Ising network of six spins with a uniform cavity mode

With Pauli matrices X, Y, Z, and no cut-off on the quanta, whose energy is the unit,
H = h + a†a + gV(a + a†), g = 0.2,
h = X₁ + X₂ + X₃ + X₄ + X₅ + X₆ + Z₁Z₂ + Z₂Z₃ + Z₂Z₄ + Z₂Z₅ + Z₂Z₆ + Z₃Z₄ + Z₅Z₆,
V = Z₁ + Z₂ + Z₃ + Z₄ + Z₅ + Z₆.
Enclose the lowest energy E.

Bounds are rounded outwards (lower ones down, upper ones up). Gaps come from the printed numbers.

h has the lowest level −7.2119. With |A|² = A†A, dropping |a + gV|² leaves h − 0.04V² ≥ −7.385, where
V² = 6 + 2(Z₁Z₂ + Z₁Z₃ + Z₁Z₄ + Z₁Z₅ + Z₁Z₆ + Z₂Z₃ + Z₂Z₄ + Z₂Z₅ + Z₂Z₆ + Z₃Z₄ + Z₃Z₅ + Z₃Z₆ + Z₄Z₅ + Z₄Z₆ + Z₅Z₆).
The bound ignores the commutators
C = [h, V] = −2i(Y₁ + Y₂ + Y₃ + Y₄ + Y₅ + Y₆),
D = [V, C] = −4(X₁ + X₂ + X₃ + X₄ + X₅ + X₆),
C†C = 24 + 8(Y₁Y₂ + Y₁Y₃ + Y₁Y₄ + Y₁Y₅ + Y₁Y₆ + Y₂Y₃ + Y₂Y₄ + Y₂Y₅ + Y₂Y₆ + Y₃Y₄ + Y₃Y₅ + Y₃Y₆ + Y₄Y₅ + Y₄Y₆ + Y₅Y₆).

Eigenstates have ⟨[H, Va]⟩ = ⟨(C − V)a − gV²⟩ = 0. Adding cg times this and its adjoint turns the square into |a + g(1 − c)V − gcC|², and leaves h − g²[(1 + c²)V² − c(1 − c)D + c²C†C]. Its lowest level, a lower bound on E for any c, is at least −7.350 at c = 0.05, −7.327 at 0.1, −7.316 at 0.15, −7.318 at 0.2 and −7.331 at 0.25 (near the best of eleven values tried, 20 ms in all). For c = 0.15 the operator is
h − 0.0409V² + 0.0051D − 0.0009C†C = −0.267 + 0.9796(X₁ + X₂ + X₃ + X₄ + X₅ + X₆) − 0.0072(Y₁Y₂ + Y₁Y₃ + Y₁Y₄ + Y₁Y₅ + Y₁Y₆ + Y₂Y₃ + Y₂Y₄ + Y₂Y₅ + Y₂Y₆ + Y₃Y₄ + Y₃Y₅ + Y₃Y₆ + Y₄Y₅ + Y₄Y₆ + Y₅Y₆) + 0.9182(Z₁Z₂ + Z₂Z₃ + Z₂Z₄ + Z₂Z₅ + Z₂Z₆ + Z₃Z₄ + Z₅Z₆) − 0.0818(Z₁Z₃ + Z₁Z₄ + Z₁Z₅ + Z₁Z₆ + Z₃Z₅ + Z₃Z₆ + Z₄Z₅ + Z₄Z₆).

The adiabatic bound works with the coordinate q = (a + a†)/2 instead. The zero-point energy of an oscillator of frequency κ gives a†a ≥ (1 − κ²)q² − (1 − κ)/2, and what is left can be minimized at each q. The lowest level of h + 0.4qV is concave in q, so it lies above its chords, and its slope is at most 2.4 in size. At q = 0, ±0.2, …, ±1.4 it is at least −7.212, −7.23, −7.282, −7.363, −7.469, −7.597, −7.744, −7.906. With κ = 0.65 the worst piece is −7.212 − 0.09q + 0.5775q² − 0.175, at q ≈ 0.078, so E ≥ −7.391. A finer and wider grid gives −7.338 at κ = 0.75, and a coherent state at q = 0 gives E ≤ −7.211.

Ritz gives −7.2701 with 1 quantum, −7.27594 with 2 and −7.2765243 with 4. From below, E ≥ x if every 64×64 pivot Fₙ = h + n − x − (n + 1)g²VFₙ₊₁⁻¹V is positive, where a completed square shows Fₙ ≥ n/2 for large n. With that and Ritz at 17 quanta, E is in [−7.2765273, −7.2765272] (0.1 s). Relative to the shift from h's level (≈ 0.0646) the gaps are 168% (square), 61% (commutator) and 95% (adiabatic).

uncertified means | h | V² | D | C†C
lowest level at c = 0 | −7.20 | 4.62 | 20.63 | 34.98
at c = 0.15 | −7.20 | 4.59 | 20.53 | 35.34
Ritz state, with ⟨a†a⟩ ≈ 0.037 | −7.17 | 4.44 | 20.41 | 36.88

As g varies, with the lower bounds on the left:
g | square | commutator (c) | adiabatic (κ) | E | coherent state
0.05 | −7.223 | −7.218 (0.15) | −7.220 (0.985) | [−7.216, −7.215] | −7.211
0.1 | −7.254 | −7.237 (0.15) | −7.242 (0.94) | [−7.227, −7.226] | −7.211
0.15 | −7.307 | −7.268 (0.15) | −7.279 (0.88) | [−7.247, −7.246] | −7.211
0.2 | −7.385 | −7.316 (0.15) | −7.338 (0.75) | [−7.277, −7.276] | −7.211
0.3 | −7.639 | −7.483 (0.15) | −7.516 (0.5) | [−7.385, −7.384] | −7.211
0.4 | −8.091 | −7.834 (0.15) | −7.922 (0.2) | [−7.649, −7.648] | −7.471